Temple and Lehmann bounds for a potential that changes its power in the s wave

In the continuum in three dimensions, H = −∇² + V(r) (ħ = 1, mass ½), with V(r) = 4r√(1 + r). Bound the lowest level E with ℓ = 0, using N-term polynomials in r times r e^(−1.75r) or in r² times r e^(−0.9r²) as reduced radial functions. Errors are relative to the kinetic energy.

Bounds are rounded outwards (lower ones down, upper ones up), and Temple's parameter ρ is rounded down. Errors and the gap come from the printed numbers.

Temple's bound, E ≥ ⟨H⟩ − σ²/(ρ − ⟨H⟩) with σ² = ⟨H²⟩ − ⟨H⟩², follows from (H − E)(H − ρ) ≥ 0. It needs a ρ above ⟨H⟩ and no higher than the rest of this sector's spectrum. Interval arithmetic shows V ≥ 30.638 − 0.00442611/sinh²(0.39r) − 29.349216 sech²(0.39r). That Pöschl–Teller potential, a constant plus α²s(s − 1)/sinh²(αr) − α²b(b + 1) sech²(αr) with α = 0.39, s = 0.97 and b = 13.4, adds −α²(b − s − 2n)² to that constant for n nodes. It therefore has its second level at 30.638 − (0.39·10.43)² ≈ 14.092, so take ρ = 14. For reference, node counting gives 7.4114197 < E < 7.4114198, with a kinetic energy near 2.84. The tables give the N-term Ritz upper bound, that state's variance and Temple bound, and Lehmann's lower bound. Brackets give errors from the middle of the node count's interval.

For u = r e^(−1.75r), Hu/u = 3.5/r − 3.0625 + 4r√(1 + r). ⟨1/r⟩ = 7/4 = 1.75 and ⟨r√(1 + r)⟩ ≈ 1.24427, so ⟨H⟩ ≈ 8.03958. The square is 12.25/r² − 21.4375/r + 9.37890625 + r²(16 + 16r) + 28√(1 + r) − 24.5r√(1 + r), so ⟨H²⟩ ≈ 75.0313 − 37.5156 + 9.3789 + 38.0641 + 37.8456 − 30.4846 ≈ 92.320 and σ² ≈ 27.685. Temple subtracts 27.685/5.9604 ≈ 4.645.
With u normalized and ru added, the matrices of 1, H and H² are S ≈ [[1, 0.857143], [0.857143, 0.979592]], H ≈ [[8.03958, 6.93118], [6.93118, 10.1488]] and G ≈ [[92.3196, 51.7285], [51.7285, 133.181]]. From the unrounded entries, Ritz's equation is λ² − 25.0809λ + 136.998 ≈ 0. Lehmann's bound, the best Temple bound in the span, is the root below ρ of det(G − ρH − λ(H − ρS)), here λ² − 75.2345λ + 421.687 ≈ 0.
N | Ritz | its σ² | its Temple bound | Lehmann
1 | 8.04 (22%) | 27.7 | 3.39 (142%) | 3.39 (142%)
2 | 8.04 (22%) | 28.7 | 3.22 (148%) | 6.09 (47%)
3 | 7.59 (6.3%) | 4.21 | 6.93 (17%) | 7.26 (5.3%)
4 | 7.437 (0.90%) | 2.28 | 7.08 (12%) | 7.330 (2.9%)
6 | 7.424 (0.44%) | 1.14 | 7.25 (5.7%) | 7.391 (0.72%)
8 | 7.41198 (0.020%) | 0.129 | 7.392 (0.68%) | 7.4075 (0.14%)
At N = 8 (0.8 s), the Ritz state's innermost 1% of probability carries 80% of σ², and its outermost 1% carries 9%.

For u = r e^(−0.9r²), Hu/u = 5.4 − 3.24r² + 4r√(1 + r). ⟨r²⟩ = 5/6 ≈ 0.833333333 and ⟨r√(1 + r)⟩ ≈ 1.18188413, so ⟨H⟩ ≈ 7.4275365. The square is 29.16 − 34.992r² + 10.4976r⁴ + r²(16 + 16r) + 43.2r√(1 + r) − 25.92r³√(1 + r), so ⟨H²⟩ ≈ 29.160000 − 29.160000 + 12.150000 + 28.285230 + 51.057394 − 36.120768 ≈ 55.37186 and σ² ≈ 0.20356. Temple subtracts 0.20356/6.5725 ≈ 0.03097.
Adding r²u gives S ≈ [[1, 0.833333], [0.833333, 1.15741]], H ≈ [[7.42754, 6.32419], [6.32419, 12.0057]] and G ≈ [[55.3719, 49.0867], [49.0867, 138.343]]. From the unrounded entries, Ritz's equation is λ² − 21.7341λ + 106.223 ≈ 0. Lehmann's is λ² − 23.1596λ + 116.596 ≈ 0.
N | Ritz | its σ² | its Temple bound | Lehmann
1 | 7.428 (0.58%) | 0.204 | 7.396 (0.54%) | 7.396 (0.54%)
2 | 7.422 (0.37%) | 0.163 | 7.397 (0.51%) | 7.397 (0.51%)
3 | 7.41303 (0.057%) | 0.0419 | 7.4066 (0.17%) | 7.4074 (0.14%)
4 | 7.41203 (0.021%) | 0.0209 | 7.4088 (0.092%) | 7.4089 (0.089%)
6 | 7.411541 (0.0043%) | 0.00647 | 7.41055 (0.031%) | 7.41056 (0.030%)
8 | 7.411459 (0.0014%) | 0.00287 | 7.41102 (0.014%) | 7.41102 (0.014%)
At N = 8 (0.9 s), the Ritz state's innermost 1% of probability carries 38% of σ², and its outermost 1% carries 10%. The node count's ρ = 14.26 would take Lehmann's bound to 7.41114 (0.0099%).

With ρ = 14, the tables give at best 7.41102 ≤ E ≤ 7.411459, a gap of 0.015%.